Beyond T2 with three-electron density matrices: H₂BO⁻ with B–H at 2.6 Å, (8e, 7o)

The model geometry is planar C2v, with these bond lengths in Å: B–O 1.28; each B–H 1.28. Angle: H1–B–H2 111°. From there B–H1 and B–H2 are set to 2.6 Å, the pieces moving rigidly. H is the Coulomb Hamiltonian of 8 electrons in the 7 natural orbitals of a ¹A₁ CASSCF/cc-pVDZ solution, with 4 inner orbitals (3 a₁, 1 b₂) kept full. This finite model is defined by its integrals in double precision, and its lower bounds say nothing about the continuum.

Orbitals (C2v labels; main atomic weights):
1 (a₁): on O; O 2p 83%
2 (b₁): π(B–O); O 2p 76%, B 2p 24%
3 (a₁): σ(B–H); B 2s 43%, H 1s 30%
4 (b₂): σ(B–H); H 1s 90%
5 (a₁): σ*(B–H); H 1s 69%, B 2s 20%
6 (b₂): σ*(B–H); B 2p 65%, O 2p 11%, non-valence 14%
7 (b₁): π*(B–O); B 2p 69%, O 2p 23%

The determinant Φ with occupations |2222000⟩ lies at −100.4603 hartree. E is H's lowest singlet eigenvalue, in millihartree (mEh) from there, and −E will be called the correlation energy. How much of the gap that the two-electron conditions leave do the four three-electron conditions close, and which of them matter?

Energy bounds are rounded outwards (lower ones down, upper ones up). The gaps and percentages that follow come from the printed numbers, except the last sentence's shares, which are rounded to add up to 100%.

⟨H⟩ is linear in the one- and two-electron density matrices (the moments), so its minimum under conditions that every state obeys is a lower bound, here certified in interval arithmetic. The minimizing moments are called the optimum. With annihilators a, occupations n = a†a and their total N, ⟨B†B⟩ ≥ 0 for any linear combination B of monomials aa (D), a†a† (Q) or a†a (G). For aaa (T1) or a†aa (T2), the three-electron terms cancel in ⟨B†B + BB†⟩ ≥ 0. The moments are spin-invariant, and obey the sum rules ⟨X(N − 8)⟩ = ⟨XS_z⟩ = 0 for X = 1 or a†a.

Full CI (142 ¹A₁ functions) gives a state Ψ with the leading weights |2222000⟩ 0.710, |2220200⟩ 0.202, |2211110⟩ 0.046, |2022002⟩ 0.016, |2202200⟩ 0.0089, |2202020⟩ 0.0042. Ψ proves E ≤ −148.5461 and is numerically exact, so a lower bound's gap to that is its own slack. With two-electron moments alone:
conditions | E ≥ | gap | gap over −E | seconds
DQG | −156.54 | 7.9939 | 5.4% | 0.2
DQG+T1 | −150.79 | 2.2439 | 1.5% | 0.4
DQG+T1+T2 | −148.7374 | 0.1913 | 0.13% | 1.6

T1 and T2 each ask only that a sum of two squares be positive. With three-electron moments as further unknowns, each square can be held positive alone: ⟨B†B⟩ ≥ 0 for B of type aaa (D3) and a†a†a† (Q3), which add up to T1, and a†aa (E3) and a†a†a (F3), which add up to T2. The sum rules, now also with X = a†a†aa, tie the 56 electron triples to the 28 pairs. The unknowns grow from 209 to 2,027, and the new conditions are matrices of these sizes, by spatial symmetry.
operators | a₁ | a₂ | b₁ | b₂
D3, Q3, spin 1/2 | 32 | 24 | 28 | 28
D3, Q3, spin 3/2 | 7 | 12 | 8 | 8
E3, F3, spin 1/2 | 99 | 72 | 86 | 86
E3, F3, spin 3/2 | 39 | 36 | 36 | 36

Each line below adds some of them to DQG+T1+T2. An eigenvalue is the least value of a condition's mean square over B with coefficients of norm 1, and the last column has those below −10⁻⁵ of the conditions left out, at the optimum found. That optimum is uncertified. Its three-electron moments do not enter ⟨H⟩ and need not be unique, so one violated inequality can sometimes be mended at no cost, even where the whole condition cannot.
added | E ≥ | gap over −E | share of the DQG+T1+T2 gap closed | seconds | eigenvalues
D3 and Q3 | −148.7316 | 0.12% | 3.0% | 15 | E3 −0.0028, F3 −0.0031
E3 | −148.6635 | 0.079% | 39% | 14 | D3 −0.00001, Q3 −0.0010, F3 −0.0011
F3 | −148.5837 | 0.025% | 80% | 15 | D3 −0.00021, Q3 −0.00002, E3 −0.00045
E3 and F3 | −148.5558 | 0.0065% | 95% | 18 | –
all four | −148.5547 | 0.0058% | 96% | 16 | –

With D3 and Q3, the optimum violates F3, for example on orbitals 1 [on O], 3, 4 [σ(B–H)] and 5, 6 [σ*(B–H)]. Take B₁ = a†₄↑a†₆↑a₄↓, B₂ = a†₅↑a†₆↑a₅↓ and B₃ = a†₁↑a†₃↑a₆↓.
rounded mean of | Ψ | optimum
B₁†B₁ = (1−n₄↑)n₄↓(1−n₆↑) = n₄↓ − n₄↑n₄↓ − n₄↓n₆↑ + n₄↑n₄↓n₆↑ | 0.0054 | 0.0053
B₂†B₂ = (1−n₅↑)n₅↓(1−n₆↑) | 0.0041 | 0.0041
B₃†B₃ = (1−n₁↑)(1−n₃↑)n₆↓ | 0.0000 | 0.0000
B₁†B₂ = (1−n₆↑)a†₄↓a†₅↑a₅↓a₄↑ | 0.0037 | 0.0037
B₁†B₃ = a†₄↓a₆↑a₄↑a†₁↑a†₃↑a₆↓ = a†₁↑a†₃↑a†₄↓a₆↓a₆↑a₄↑ | 0.0000 | −0.0012
B₂†B₃ = a†₅↓a₆↑a₅↑a†₁↑a†₃↑a₆↓ = a†₁↑a†₃↑a†₅↓a₆↓a₆↑a₅↑ | 0.0000 | 0.0009
For B = B₁ − B₂ + 2B₃, the last column gives ⟨B†B⟩ = 0.0053 + 0.0041 + 4×0.0000 − 2×0.0037 − 4×0.0012 − 4×0.0009 = −0.0064, against 0.0021 in Ψ. T2 lets this pass, because the optimum's ⟨BB†⟩ is about 3.8, which makes up for it. Imposing this 3×3 block alone gains next to nothing.

With E3, the optimum violates F3, for example on orbitals 1 [on O], 2 [π(B–O)], 3 [σ(B–H)], 5 [σ*(B–H)] and 7 [π*(B–O)]. Take B₁ = a†₅↑a†₇↑a₁↓, B₂ = a†₁↑a†₂↑a₁↓ and B₃ = a†₁↑a†₃↑a₂↓.
rounded mean of | Ψ | optimum
B₁†B₁ = n₁↓(1−n₅↑)(1−n₇↑) = n₁↓ − n₁↓n₅↑ − n₁↓n₇↑ + n₁↓n₅↑n₇↑ | 0.73770 | 0.73757
B₂†B₂ = (1−n₁↑)n₁↓(1−n₂↑) | 0.00030 | 0.00019
B₃†B₃ = (1−n₁↑)n₂↓(1−n₃↑) | 0.00003 | 0.00009
B₁†B₂ = n₁↓a†₁↑a†₂↑a₇↑a₅↑ | −0.01242 | −0.01279
B₁†B₃ = a†₁↓a₇↑a₅↑a†₁↑a†₃↑a₂↓ = −a†₁↑a†₁↓a†₃↑a₇↑a₅↑a₂↓ | −0.00002 | 0.00010
B₂†B₃ = (1−n₁↑)a†₁↓a†₃↑a₂↓a₂↑ | −0.00001 | −0.00017
For B = B₁ + 36B₂ + 25B₃, the last column gives ⟨B†B⟩ = 0.73757 + 1296×0.00019 + 625×0.00009 − 72×0.01279 + 50×0.00010 − 1800×0.00017 = −0.18182, against 0.23201 in Ψ. T2 lets this pass, because the optimum's ⟨BB†⟩ is about 17, which makes up for it. Imposing this 3×3 block alone gives E ≥ −148.6628, closing 0.6% of the gap of that rung.

The optima can be compared with Ψ. In this selection, n with no arrow counts both spins, and S is an orbital's spin.
rounded mean of | Ψ | all four | DQG+T1+T2 | DQG
n₁ | 1.997 | 1.997 | 1.996 | 1.993
n₂ | 1.954 | 1.954 | 1.953 | 1.944
n₃ | 1.918 | 1.918 | 1.918 | 1.901
n₄ | 1.534 | 1.534 | 1.534 | 1.544
n₅ | 0.487 | 0.487 | 0.487 | 0.488
n₆ | 0.062 | 0.062 | 0.063 | 0.070
n₇ | 0.049 | 0.049 | 0.049 | 0.059
a†₅↑a†₅↓a₄↓a₄↑ | −0.390 | −0.390 | −0.390 | −0.378
a†₇↑a†₇↓a₂↓a₂↑ | −0.144 | −0.144 | −0.144 | −0.147
a†₅↑a†₅↓a₃↓a₃↑ | −0.082 | −0.082 | −0.082 | −0.105
S₅·S₆ | −0.027 | −0.027 | −0.027 | −0.030
S₃·S₄ | −0.027 | −0.027 | −0.027 | −0.025

So −148.5547 ≤ E ≤ −148.5461. The three-electron conditions divide the gap by about 0.1913/0.0086 = 22, for 10 times the run time. What is left is the sum of the certificate's squares in Ψ. In the one found, before rounding, E3 holds 52%, F3 holds 41%, Q3 holds 4% and D3 holds 3%.